A two-electron InSb quantum dot in a magnetic field

Two electrons move in a continuous plane with ħω₀ = 5 meV of parabolic confinement and a perpendicular field of 0.2 T. InSb is modelled by one band with m* = 0.014, dielectric constant 16.8 and |g*| = 51, taking 1 hartree = 27211.4 meV and μ_B = 0.057884 meV/T as exact. Is the ground state a singlet or a triplet?

Bounds on ε, on energies and on the fields at which levels change order are rounded outwards (lower ones down, upper ones up). Percentages come from the printed bounds.

In meV, ½ħω_c = 0.057884 × 0.2/0.014 = 0.826914, ħω = √(5² + 0.826914²) = 5.06792, and the effective hartree is 27211.4 × 0.014/16.8² = 1.34977. So the relative motion is p² + r²/4 + λ/r with λ = √(1.34977/5.06792) = 0.516078. If λ/r raises its lowest level of angular momentum m by ε, the energy is 5.06792(2 + m + ε) − 0.826914m, less 51 × 0.057884 × 0.2 = 0.59042 for the triplets of odd m. Only m ≥ 0 can win.

In the free state, Bazley gives ε ≥ min(λ/⟨r⟩, 2), and first order ε ≤ λ⟨r⟩/(2m + 1). The tangent 1/r ≥ 3/2a − r²/2a³ leaves an oscillator.
m | ⟨r⟩ | Bazley | a | tangent | first order
0 | √(π/2) | 0.411 | 1.5 | 0.5161 + 1(√0.6942 − 1), so 0.349 | 0.647
1 | (3/2)√(π/2) | 0.274 | 2.1 | 0.3686 + 2(√0.8885 − 1), so 0.253 | 0.324
2 | (15/8)√(π/2) | 0.219 | 2.5 | 0.3096 + 3(√0.9339 − 1), so 0.208 | 0.243

Now let f be that state times n powers of r. Rayleigh–Ritz gives upper bounds, and the inner projection λ/r ≥ λ|g⟩⟨g|r|g⟩⁻¹⟨g|, on the functions g = (free Hamiltonian − energy)f, gives lower ones.
m | at λ = 0 | simple bounds | n = 8
0 | 10.136 | [12.218, 13.415] | [13.01892, 13.01893]
1 | 13.786 | [15.175, 15.429] | [15.38305, 15.38306]
2 | 18.618 | [19.727, 19.850] | [19.83234, 19.83235]
The tangent at a = 2.9 puts m = 3 above 23.187 even with the Zeeman term, and rises by about 4.1 for each further m. So the ground state is the m = 0 singlet, with the m = 1 triplet 2.36412 to 2.36414 meV higher. The simple bounds already decide among the listed m.

The first five m have these energies at other fields, where a higher m may lie lower.
B (T) | ħω | λ | m = 0 | m = 1 | m = 2 | m = 3 | m = 4
0 | √(25 + 0²) = 5.000 | 0.5196 | [12.861, 12.862] | [16.585, 16.586] | [21.206, 21.207] | [26.010, 26.011] | [30.885, 30.886]
0.05 | √(25 + 0.20673²) = 5.0043 | 0.5193 | [12.871, 12.872] | [16.244, 16.245] | [20.810, 20.811] | [25.264, 25.265] | [30.084, 30.085]
0.1 | √(25 + 0.4135²) = 5.017 | 0.5187 | [12.901, 12.902] | [15.930, 15.931] | [20.449, 20.450] | [24.561, 24.562] | [29.335, 29.336]
0.3 | √(25 + 1.2404²) = 5.1516 | 0.5119 | [13.212, 13.213] | [14.938, 14.939] | [19.350, 19.351] | [22.176, 22.177] | [26.847, 26.848]
0.4 | √(25 + 1.654²) = 5.266 | 0.5063 | [13.478, 13.479] | [14.592, 14.593] | [18.996, 18.997] | [21.226, 21.227] | [25.892, 25.893]
0.6 | √(25 + 2.4807²) = 5.5816 | 0.4918 | [14.205, 14.206] | [14.170, 14.171] | [18.640, 18.641] | [19.762, 19.763] | [24.502, 24.503]

These selected pairs of levels provably change order:
m | n | between (T) | width/upper end | time
0 and 1 | 2 | 0.5913 and 0.6009 | 1.6% | 0.22 s
0 and 1 | 3 | 0.59354 and 0.59422 | 0.11% | 0.24 s
0 and 1 | 4 | 0.59366 and 0.59373 | 0.012% | 0.23 s
0 and 1 | 6 | 0.59367 and 0.59368 | 0.0017% | 0.23 s